Li₃He¹⁰⁺ as a regular tetrahedron: a lower bound from the local energy, built term by term

An electron moves around these fixed nuclei, with positions (x, y, z) in bohr:
  1: charge 2 at (0.364, 0, 0.257)
  2: charge 3 at (0.064, 0.3, −0.167)
  3: charge 3 at (0.064, −0.3, −0.167)
  4: charge 3 at (−0.236, 0, 0.257)
E is the ground-state energy. In atomic units, without the constant repulsion between the nuclei, H = −∇²/2 + V, where V is the sum over the nuclei of −(charge)/(distance from the nucleus). Write Δ for ∇².
A variational calculation with many Gaussians gives E ≈ −20.39 (computed). The task is to prove a lower bound without a basis set.

Terms that are alike share a coefficient, and are written as sums:
  Σ is over all the nuclei
  Σ_A is over nucleus 1
  Σ_B is over nuclei 2, 3 and 4
  Σ_K is over the pairs (1, 2), (1, 3) and (1, 4), 0.60 apart
  Σ_L is over the pairs (2, 3), (2, 4) and (3, 4), 0.60 apart
  Σ_T is over the triples (1, 2, 3), (1, 2, 4) and (1, 3, 4)
  Σ_U is over the triple (2, 3, 4)
Inside a sum, a, b and d are the electron's distances from the first, second and third nucleus. So |∇a| = 1 and Δa = 2/a, and c = ∇a·∇b is the cosine of the angle between the directions to the two nuclei. Also r² = x² + y² + z².

The local energy of φ = exp(−S) is
  W = Hφ/φ = V + ΔS/2 − |∇S|²/2.
For any state ψ, integration by parts gives ⟨ψ|H − W|ψ⟩ = ∫|∇ψ − ψ∇φ/φ|²/2 ≥ 0, so E ≥ inf W (Barta's inequality). Here S must be finite inside the region. It may have cusps, but no kink across a surface, which would add a delta function to W. W is concave in the coefficients of S, so optimizing them is a convex problem with one constraint for each configuration, and only a few constraints are active. Adding a multiple of f to S changes W at the rate Δf/2 − ∇S·∇f. It can raise the best bound by at most its coefficient times the sum of these rates, weighted by the active constraints' Lagrange multipliers. Limits are for ε → 0⁺. Where W diverges, the constraint is that its leading coefficient is not negative, and the rates are those of that coefficient. The rates use the printed coefficients. Multipliers and optimized values are only computed. The multipliers add up to 1, apart from those where W diverges, and negligible ones are left out. “Proved” means that W ≥ the bound was verified for all configurations by interval arithmetic on boxes, with 1/r as a coordinate far away, and with each pole bounded through its coefficient. Proved bounds are rounded down, and the gaps and their percentages come from the bounds and E as printed.

Start with S = α Σ_A(a) + β Σ_B(a), a product of orbitals on all the nuclei. W's poles at the nuclei must not be negative, so α ≥ 2 and β ≥ 3. But far away all the ∇a are parallel, so |∇S|² tends to at least 121, and the best bound is only −121/2. S needs each cusp only near its own nucleus.

Each new term comes from a scan of simple ones, with additive constants sized from the variational calculation. Every candidate in turn is added, with all the coefficients roughly optimized, and one is picked by how close its bound comes to the computed E, with a penalty for a long formula. The other candidates shown are sampled afterwards, favouring those that gain, but leaving out any that beat it or nearly tie. Pairs of the candidates shown are tried too, though some may be skipped. A pair is kept only if it looks clearly better than those tried that include the term picked and have no tiny coefficient. The search also tries dropping a term that it added earlier, or changing any additive constant in it. These tries are reported only when they are adopted.

Round 1. About 150 candidates are tried for a term γf, including these:
  f = ln(0.5 Σ_A(exp(−6a)) + Σ_B(exp(−6a))).
  f = ln(0.5 Σ_A(exp(−2.5a)) + Σ_B(exp(−2.5a))).
  f = ln(30 Σ_A(exp(−2.5a)) + Σ_B(exp(−2.5a))).
  f = ln(0.7 Σ_A(exp(−6a)) + Σ_B(exp(−6a))).
With all the coefficients optimized again:
  f | best γ | bound
  ln(0.5 Σ_A(exp(−6a)) + Σ_B(exp(−6a))) | −0.37 | −21.9
  ln(0.5 Σ_A(exp(−2.5a)) + Σ_B(exp(−2.5a))) | −1.9 | −20.9
  ln(30 Σ_A(exp(−2.5a)) + Σ_B(exp(−2.5a))) | −12 | −26.9
  ln(0.7 Σ_A(exp(−6a)) + Σ_B(exp(−6a))) | −0.37 | −21.9
Keep ln(0.5 Σ_A(exp(−2.5a)) + Σ_B(exp(−2.5a))), so that S = α Σ_A(a) + β Σ_B(a) + γ ln(0.5 Σ_A(exp(−2.5a)) + Σ_B(exp(−2.5a))).
With γ = −1.87, β = 0.22 and α = 0.18, E ≥ −20.95 is proved, which leaves a gap of 0.56 to the computed E.
At the optimum, the active constraints are:
  (1) (−0.38, 0, 0.35), 0.17 from nucleus 4: multiplier 0.46
  (2) (0.1, 0, 0.07), 0.32 from nucleus 1: multiplier 0.42
  (3) (−0.24, 0, −0.17), 0.43 from nuclei 2, 3 and 4: multiplier 0.12

Round 2. About 140 candidates are tried for a term δf, including these:
  f = Σ_K(ln(a² + b²)), Δf = Σ_K(12/(a² + b²) − 4a²/(a² + b²)² − 4b²/(a² + b²)² − 8abc/(a² + b²)²).
  f = Σ_K(1/(0.3 + ab)), Δf = Σ_K(−2a/(b(0.3 + ab)²) − 2b/(a(0.3 + ab)²) − 2c/(0.3 + ab)² + 2a²/(0.3 + ab)³ + 2b²/(0.3 + ab)³ + 4abc/(0.3 + ab)³).
  f = Σ_L((a − b)²/(a + b)²), Δf = Σ_L(4(a − b)/(a(a + b)²) − 4(a − b)/(b(a + b)²) + 4(1 − c)/(a + b)² − 4(a − b)²/(a(a + b)³) − 4(a − b)²/(b(a + b)³) + 12(1 + c)(a − b)²/(a + b)⁴).
  f = Σ_L((a − b)⁴), Δf = Σ_L(8(a − b)³/a − 8(a − b)³/b + 24(1 − c)(a − b)²).
  f = Σ_U(abd/(a + b + d)³).
  f = √(0.03 + r²), Δf = 3/√(0.03 + r²) − r²/((0.03 + r²)√(0.03 + r²)).
  f = √(0.3 + r²), Δf = 3/√(0.3 + r²) − r²/((0.3 + r²)√(0.3 + r²)).
With all the coefficients optimized again:
  f | rates at (1), (2), (3) | weighted sum | best δ | bound
  Σ_K(ln(a² + b²)) | −29, 62, −16 | 11 | 0.0053 | −20.89
  Σ_K(1/(0.3 + ab)) | 23.6, −25.2, 14.6 | 2.0 | 0.012 | −20.91
  Σ_L((a − b)²/(a + b)²) | 5.3, 12, 8.1 | 8.5 | 0.016 | −20.81
  Σ_L((a − b)⁴) | −4.9, 0.0000079, 0.00000021 | −2.3 | −0.047 | −20.87
  Σ_U(abd/(a + b + d)³) | −0.080, −0.31, −0.20 | −0.19 | −1.1 | −20.79
  √(0.03 + r²) | −3.0, 5.7, 0.34 | 1.1 | 0.072 | −20.89
  √(0.3 + r²) | −1.9, 2.4, 0.61 | 0.21 | 1.8 | −20.61
Keep √(0.3 + r²), so that S = α Σ_A(a) + β Σ_B(a) + γ ln(0.5 Σ_A(exp(−2.5a)) + Σ_B(exp(−2.5a))) + δ√(0.3 + r²).
With δ = 1.8, γ = −2.13, β = −0.4 and α = −0.01, E ≥ −20.62 is proved, which leaves a gap of 0.23.
At the optimum, the active constraints are:
  (1) (0.04, 0, 0.03), 0.36 from nuclei 2, 3 and 4: multiplier 0.49
  (2) (0.64, 0, 0.45), 0.34 from nucleus 1: multiplier 0.32
  (3) (0.054, 0.376, −0.228), 0.098 from nucleus 2: multiplier 0.19

Round 3. About 130 candidates are tried for a term ηf, including these:
  f = Σ_K(1/(0.3 + ab)).
  f = Σ_L((a − b)⁴).
  f = ln(Σ(1/(0.2 + a)⁴)), for which, with m for the sum, ∇m = Σ((−4/(0.2 + a)⁵)∇a), Δm = Σ(20/(0.2 + a)⁶ − 8/(a(0.2 + a)⁵)) and Δf = Δm/m − |∇m|²/m².
  f = Σ_K(a/(a + b)), Δf = Σ_K(2/(a(a + b)) − 2(2 + c)/(a + b)² − 2a/(b(a + b)²) + 4a(1 + c)/(a + b)³).
With all the coefficients optimized again:
  f | rates at (1), (2), (3) | weighted sum | best η | bound
  Σ_K(1/(0.3 + ab)) | −21, 42, −0.58 | 3.0 | 0.0096 | −20.598
  Σ_L((a − b)⁴) | 0.00018, 0.0000078, −11 | −2.1 | −0.040 | −20.555
  ln(Σ(1/(0.2 + a)⁴)) | 12, 25, −43 | 5.7 | 0.0011 | −20.604
  Σ_K(a/(a + b)) | 0.061, −3.5, −3.9 | −1.8 | −0.032 | −20.581
Keep Σ_L((a − b)⁴), so that S = α Σ_A(a) + β Σ_B(a) + γ ln(0.5 Σ_A(exp(−2.5a)) + Σ_B(exp(−2.5a))) + δ√(0.3 + r²) + η Σ_L((a − b)⁴).
With η = −0.04, δ = 1.9, γ = −2.1, β = −0.41 and α = −0.018, E ≥ −20.56 is proved, which leaves a gap of 0.17.
At the optimum, the active constraints are:
  (1) (0.41, 0, −0.17), 0.43 from nucleus 1: multiplier 0.42
  (2) (−0.02, 0.28, −0.22), 0.10 from nucleus 2: multiplier 0.22
  (3) (0.05, 0, 0.03), 0.36 from nuclei 2 and 3: multiplier 0.22
  (4) (0.62, 0, 0.43), 0.31 from nucleus 1: multiplier 0.14

Round 4. About 120 candidates are tried for a term ζf, including these:
  f = Σ_K(a/(1 + b)), Δf = Σ_K(2/(a(1 + b)) − 2a/(b(1 + b)²) − 2c/(1 + b)² + 2a/(1 + b)³).
  f = ln(Σ(1/(1 + a))), for which, with m for the sum, ∇m = Σ((−1/(1 + a)²)∇a), Δm = Σ(2/(1 + a)³ − 2/(a(1 + a)²)) and Δf = Δm/m − |∇m|²/m².
  f = √(0.03 + r²).
  f = Σ_T(1/(a + b + d)).
  f = Σ_K(ab/(a + b)), Δf = Σ_K(2a/(b(a + b)) + 2b/(a(a + b)) + 2c/(a + b) − 2a(2 + c)/(a + b)² − 2b(2 + c)/(a + b)² + 4ab(1 + c)/(a + b)³).
  f = Σ_A(√(0.1 + a²)), Δf = Σ_A(3/√(0.1 + a²) − a²/((0.1 + a²)√(0.1 + a²))).
With all the coefficients optimized again:
  f | rates at (1), (2), (3), (4) | weighted sum | best ζ | bound
  Σ_K(a/(1 + b)) | 1.3, −8.8, 5.9, −3.1 | −0.53 | −0.073 | −20.531
  ln(Σ(1/(1 + a))) | 0.762, −1.28, −1.47, 2.12 | 0.012 | no gain (meaning under about 1% of what is left to gain)
  √(0.03 + r²) | −1.4, 0.34, 7.8, −3.9 | 0.66 | 0.010 | −20.552
  Σ_T(1/(a + b + d)) | 6.3, 1.5, −18, 9.8 | 0.39 | no gain
  Σ_K(ab/(a + b)) | −1.5, 2.8, 1.7, −4.9 | −0.33 | −0.069 | −20.548
  Σ_A(√(0.1 + a²)) | 0.61, −1.9, 2.7, −0.92 | 0.30 | 0.26 | −20.513
Keep Σ_A(√(0.1 + a²)), so that S = α Σ_A(a) + β Σ_B(a) + γ ln(0.5 Σ_A(exp(−2.5a)) + Σ_B(exp(−2.5a))) + δ√(0.3 + r²) + η Σ_L((a − b)⁴) + ζ Σ_A(√(0.1 + a²)).
With ζ = 0.26, η = −0.05, δ = 2, γ = −2.12, β = −0.442 and α = −0.256, E ≥ −20.517 is proved, which leaves a gap of 0.13.
At the optimum, the active constraints are:
  (1) (0.57, 0, −0.26), 0.56 from nucleus 1: multiplier 0.39
  (2) (0.13, 0, 0.08), 0.29 from nucleus 1: multiplier 0.31
  (3) (−0.034, 0.291, −0.232), 0.12 from nucleus 2: multiplier 0.3

Round 5. About 110 candidates are tried for a term κf, including these:
  f = ln(30 Σ_A(exp(−6a)) + Σ_B(exp(−6a))).
  f = Σ_K(a/(a + b)).
  f = Σ_K(b/(1 + a)), Δf = Σ_K(2/(b(1 + a)) − 2b/(a(1 + a)²) − 2c/(1 + a)² + 2b/(1 + a)³).
  f = Σ_K(ln(0.3 + ab)), Δf = Σ_K(2a/(b(0.3 + ab)) + 2b/(a(0.3 + ab)) + 2c/(0.3 + ab) − a²/(0.3 + ab)² − b²/(0.3 + ab)² − 2abc/(0.3 + ab)²).
With all the coefficients optimized again:
  f | rates at (1), (2), (3) | weighted sum | best κ | bound
  ln(30 Σ_A(exp(−6a)) + Σ_B(exp(−6a))) | 11, −24, −4.7 | −4.6 | −0.011 | −20.470
  Σ_K(a/(a + b)) | 0.25, 7.4, −5.0 | 0.89 | 0.034 | −20.501
  Σ_K(b/(1 + a)) | −3.9, 2.7, 3.1 | 0.25 | 0.044 | −20.504
  Σ_K(ln(0.3 + ab)) | −13.2, 12.5, 1.92 | −0.70 | −0.013 | −20.511
Keep ln(30 Σ_A(exp(−6a)) + Σ_B(exp(−6a))), so that S = α Σ_A(a) + β Σ_B(a) + γ ln(0.5 Σ_A(exp(−2.5a)) + Σ_B(exp(−2.5a))) + δ√(0.3 + r²) + η Σ_L((a − b)⁴) + ζ Σ_A(√(0.1 + a²)) + κ ln(30 Σ_A(exp(−6a)) + Σ_B(exp(−6a))).
With κ = −0.011, ζ = 0.25, η = −0.04, δ = 1.91, γ = −2.07, β = −0.3934 and α = −0.278, E ≥ −20.472 is proved, which leaves a gap of 0.082.

In all, S = −0.278 Σ_A(a) − 0.3934 Σ_B(a) − 2.07 ln(0.5 Σ_A(exp(−2.5a)) + Σ_B(exp(−2.5a))) + 1.91√(0.3 + r²) − 0.04 Σ_L((a − b)⁴) + 0.25 Σ_A(√(0.1 + a²)) − 0.011 ln(30 Σ_A(exp(−6a)) + Σ_B(exp(−6a)))
gives E ≥ −20.472. The gap is 0.40% of the binding energy, −E.